Magnetization steps of spins 3/2 on a sawtooth ring of 3 triangles

All 6 sites have spin s = 3/2. H = Σ J Sᵢ·Sⱼ over 9 bonds:
J = 1 on 1–2, 1–3, 1–5, 1–6, 2–3, 3–4, 3–5, 4–5, 5–6
Bound the lowest energy E(S) of each total spin. With M the total Sᶻ, which M are provably the ground state's in H − hM?

Bounds on E(S) are rounded outwards (lower ones down, upper ones up), and the largest ε is rounded up. Gaps, steps and percentages come from the printed numbers.

The polarized state has E(9) = 9×2.25 = 20.25. A magnon Σ uᵢS⁻ᵢ lowers this by ε if εuᵢ = Σⱼ J sⱼ(uᵢ − uⱼ). Here Σⱼ J sⱼ is 6 on {1,3,5} and 3 on {2,4,6}, which leads to ε(ε − 6)(ε² − (21/2)ε + 81/4)² = 0. The largest ε is the top root of ε² − (21/2)ε + 81/4, just under 7.9542 (2-fold). With each spin split into 2s spins 1/2, magnons are bosons whose hard cores and SᶻSᶻ repulsion (J > 0) only raise the energy, so E(9 − k) ≥ 20.25 − 7.9542k, and ε is the saturation field.

For S = 4, split H − 3.15M into solvable pieces, whose minima add up to a lower bound. S(A) sums the spins on the sites A, and a ⊗ b → c gives the sizes of two spins and of their sum. M′ is a piece's own M:
  0.3 S₁·S(2,6) − 1.05M′ is least at 3/2 ⊗ 3 → 5/2: 0.3×(−3.5) − 1.05×(5/2) = −3.675; likewise S₃·S(2,4) and S₅·S(4,6)
  0.35 S(1,2,3)² − 1.05M′ is least at spin 1/2: 0.35×0.75 − 1.05×(1/2) = −0.2625; likewise S(1,5,6)² and S(3,4,5)²
  0.15 S(1,3,5)² is least at spin 1/2: 0.15×0.75 = 0.1125
Bonds in several pieces get their full J: 0.7 + 0.3 = 1 on 1–2, 1–3 (and bonds equivalent by symmetry). The pieces' fields total 3×1.05 = 3.15 on every site. Subtract the squares' s(s+1) terms, 13.5. The sum is −3×3.675 − 3×0.2625 + 0.1125 − 13.5 = −25.2, so at M = S, E(S) ≥ −25.2 + 3.15S.

A moment bound minimizes ⟨H⟩ requiring only ⟨O†O⟩ ≥ 0 for spin polynomials O of a given degree (at degree 3, scalars and vectors on connected sites), and that S² acts as S(S+1) in the moments used. From degree 2 it also uses two facts about a sector's lowest state: ⟨[H, Sᵢ·Sⱼ×Sₖ]⟩ = 0, and ⟨[O, [H, O]]⟩ ≥ 0 for O = Σ c Sᵢ·Sⱼ. At S = 4 the sizes are 4 (<0.1 s), 30 (<0.1 s) and 119 (0.1 s) moments. Certified bounds on E(S), with the pieces retuned for each S:
S | multiplets | magnons ≥ | pieces ≥ | degree 1 ≥ | degree 2 ≥ | degree 3 ≥ | trial ≤
8 | 5 | 12.295 | 11.250 | 6.667 | 12.254 | 12.295 | 12.296
7 | 15 | 4.341 | 3.250 | 0.172 | 5.291 | 5.362 | 5.386
6 | 35 | −3.613 | −3.750 | −5.269 | −0.635 | −0.529 | −0.490
5 | 64 | −11.567 | −8.750 | −9.648 | −5.519 | −5.363 | −5.264
4 | 96 | −19.521 | −12.600 | −12.959 | −9.355 | −9.131 | −8.961
3 | 120 | −27.476 | −15.750 | −15.202 | −12.063 | −11.795 | −11.604
2 | 120 | −35.430 | −15.750 | −16.421 | −13.670 | −13.362 | −13.114
1 | 90 | −43.384 | −15.750 | −16.828 | −14.229 | −13.905 | −13.665
0 | 34 | −51.338 | −15.750 | −16.876 | −13.993 | −13.822 | −13.784
At S = 0 the degree 3 minimization didn't converge, so that bound holds but may be needlessly low.

Relative to the spectrum's width, about 20.25 + 13.784 = 34.034, the worst gaps to the trial energies are 110% for magnons (at S = 0), 12% for pieces (at S = 3), 17% for degree 1 (at S = 8), 1.7% for degree 2 (at S = 1) and 0.73% for degree 3 (at S = 2).

M = S is lowest wherever its trial energy − hS is below the lower bound − hS′ of every other spin S′. That proves these steps below saturation:
  M = 1 between h = −13.665 + 13.822 = 0.157 and −13.362 + 13.665 = 0.303
  M = 2 between h = −13.114 + 13.905 = 0.791 and −11.795 + 13.114 = 1.319
  M = 3 between h = −11.604 + 13.362 = 1.758 and −9.131 + 11.604 = 2.473
  M = 4 between h = −8.961 + 11.795 = 2.834 and −5.363 + 8.961 = 3.598
  M = 5 between h = −5.264 + 9.131 = 3.867 and −0.529 + 5.264 = 4.735
  M = 6 between h = −0.49 + 5.363 = 4.873 and 5.362 + 0.49 = 5.852
  M = 7 between h = 5.386 + 0.529 = 5.915 and 12.295 − 5.386 = 6.909
  M = 8 between h = 12.296 − 5.362 = 6.934 and 20.25 − 12.296 = 7.954
The widest of these, at 8/9 of the full M, spans 13% of the saturation field. The table leaves M = 0 undecided.